The lowest band of a two-dimensional electron in a reversing magnetic field

H = −∂²/∂x² + (−i∂/∂y − A(x))² acts in the continuum plane. The field B = A′ is 1 for x < 0, −2 for 0 < x < 2 and 1 for x > 2, and A(0) = 0. Enclose E, the bottom of the spectrum.

Bounds are rounded outwards (lower ones down, upper ones up), and the least values of G and the parabolas' minima are rounded down. Gaps come from the printed numbers.

Here A = x, −2x and x − 6 in turn. For ψ = e^(iky)f(x), the potential for f is (A − k)², with lowest level E(k). The commutator of the two velocities gives H ≥ −B ≥ −1. Keeping some kinetic energy, H ≥ −0.99∂²/∂x² + 0.1B, a potential with steps 0.1, −0.2 and 0.1 whose spectrum starts above 0.034.

From above, take f = 5x − x² on 0 < x < 5, and 0 elsewhere.
x | ∫f² | ∫f′² | ∫Af² | ∫A²f²
0 to 2 | 496/15 | 62/3 | −280/3 | 6016/21
2 to 5 | 711/10 | 21 | −4257/20 | 23346/35
The best k is ⟨A⟩ ≈ −2.93936, with energy 0.4000 + 9.1536 − 8.6398, so E ≤ 0.914.

At k = −3.1, for any continuous F, expanding ∫(f′ + Ff)² ≥ 0 bounds E(k) by the least of G = F′ − F² + (A + 3.1)².
x | F | G | least
below 0 | 1.76 + 0.6x | 7.1124 + 4.088x + 0.64x² | 0.584
0 to 0.25 | 1.76 − 5.92x | 0.5924 + 8.4384x − 31.0464x² | 0.592
0.25 to 0.5 | 1.15 − 3.48x | 4.8075 − 4.396x − 8.1104x² | 0.581
0.5 to 0.75 | −0.01 − 1.16x | 8.4499 − 12.4232x + 2.6544x² | 0.625
0.75 to 1 | −0.97 + 0.12x | 8.7891 − 12.1672x + 3.9856x² | 0.607
1 to 1.25 | −1.57 + 0.72x | 7.8651 − 10.1392x + 3.4816x² | 0.631
1.25 to 1.5 | −1.72 + 0.84x | 7.4916 − 9.5104x + 3.2944x² | 0.627
1.5 to 1.75 | −1.66 + 0.8x | 7.6544 − 9.744x + 3.36x² | 0.598
1.75 to 2 | −1.17 + 0.52x | 8.7611 − 11.1832x + 3.7296x² | 0.612
2 to 2.25 | −0.53 + 0.2x | 8.3291 − 5.588x + 0.96x² | 0.616
2.25 to 2.5 | −1.07 + 0.44x | 7.7051 − 4.8584x + 0.8064x² | 0.599
2.5 to 2.75 | −1.47 + 0.6x | 6.8491 − 4.036x + 0.64x² | 0.590
2.75 to 3 | −1.8 + 0.72x | 5.89 − 3.208x + 0.4816x² | 0.600
3 to 3.25 | −1.92 + 0.76x | 5.4836 − 2.8816x + 0.4224x² | 0.580
3.25 to 3.5 | −2.05 + 0.8x | 5.0075 − 2.52x + 0.36x² | 0.597
3.5 to 3.75 | −2.05 + 0.8x | 5.0075 − 2.52x + 0.36x² | 0.597
3.75 to 4 | −1.9 + 0.76x | 5.56 − 2.912x + 0.4224x² | 0.580
above 4 | −2.46 + 0.9x | 3.2584 − 1.372x + 0.19x² | 0.810
So E(−3.1) ≥ 0.580, against an uncertified estimate of 0.783.

Outside −6.5 ≤ k ≤ 2.5, |A − k| ≥ 2.5 for 0 ≤ x ≤ 2. Any zero of A − k then has 2.5 magnetic lengths of uniform field on each side. Cut out with Neumann ends, that oscillator starts above 0.98|B|, and the potential is higher everywhere else, so E(k) ≥ 0.98. In between, E(k) − k² is a minimum of functions linear in k, so it's concave and lies above its chords. Fine step potentials bound E(k) at each node:
k | E(k) ≥ | parabola below E back to the last node (rounded) | its minimum
−6.5 | 0.999 | – | –
−5.8 | 0.999 | k² + 12.3000k + 38.6990 | 0.876 at −6.15
−5.2 | 0.999 | k² + 11.0000k + 31.1590 | 0.909 at −5.50
−4 | 0.999 | k² + 9.2000k + 21.7990 | 0.639 at −4.60
−3.4 | 0.847 | k² + 7.1467k + 13.5857 | 0.816 at −3.57
−3 | 0.783 | k² + 6.2400k + 10.5030 | 0.768 at −3.12
−2.6 | 0.859 | k² + 5.7900k + 9.1530 | 0.771 at −2.90
−2 | 0.965 | k² + 4.7767k + 6.5183 | 0.814 at −2.39
−1.4 | 0.859 | k² + 3.2233k + 3.4117 | 0.814 at −1.61
−1 | 0.783 | k² + 2.2100k + 1.9930 | 0.771 at −1.11
−0.6 | 0.847 | k² + 1.7600k + 1.5430 | 0.768 at −0.88
0 | 0.999 | k² + 0.8533k + 0.9990 | 0.816 at −0.43
1.2 | 0.999 | k² − 1.2000k + 0.9990 | 0.639 at 0.60
1.8 | 0.999 | k² − 3.0000k + 3.1590 | 0.909 at 1.50
2.5 | 0.999 | k² − 4.3000k + 5.4990 | 0.876 at 2.15
The weakest stretch, −5.2 to −4, gives E ≥ 0.639.

Finite elements at k = −3.059 give E ≤ 0.78207. Adding nodes where the bound is weakest, with each E(k) bounded to five places:
nodes | weakest k | lower | gap/max abs(B) | seconds
2 | −2.00 | −20 | 10 | 0.9
4 | 0.25 | −4.1 | 2.4 | 1
7 | −2.99 | −0.02 | 0.40 | 2
11 | −2.59 | 0.61 | 0.086 | 4
16 | 0.60 | 0.63 | 0.076 | 5
22 | −0.95 | 0.7807 | 6.9e-4 | 7
27 | −3.06 | 0.78192 | 7.5e-5 | 9
With 27 nodes, the parabolas stay above the unrounded upper bound outside [−3.1, −3] and [−1, −0.9], so any minimizing k lies there.

At k = −3.059, ⟨x⟩ ≈ 2.59, ⟨(A − k)²⟩ ≈ 0.393 and E″ ≈ 0.99, and the regions hold 2.3e-4, 0.24490 and 0.75487 of the state (uncertified). The band dips at least 0.217 below the bulk Landau level 1.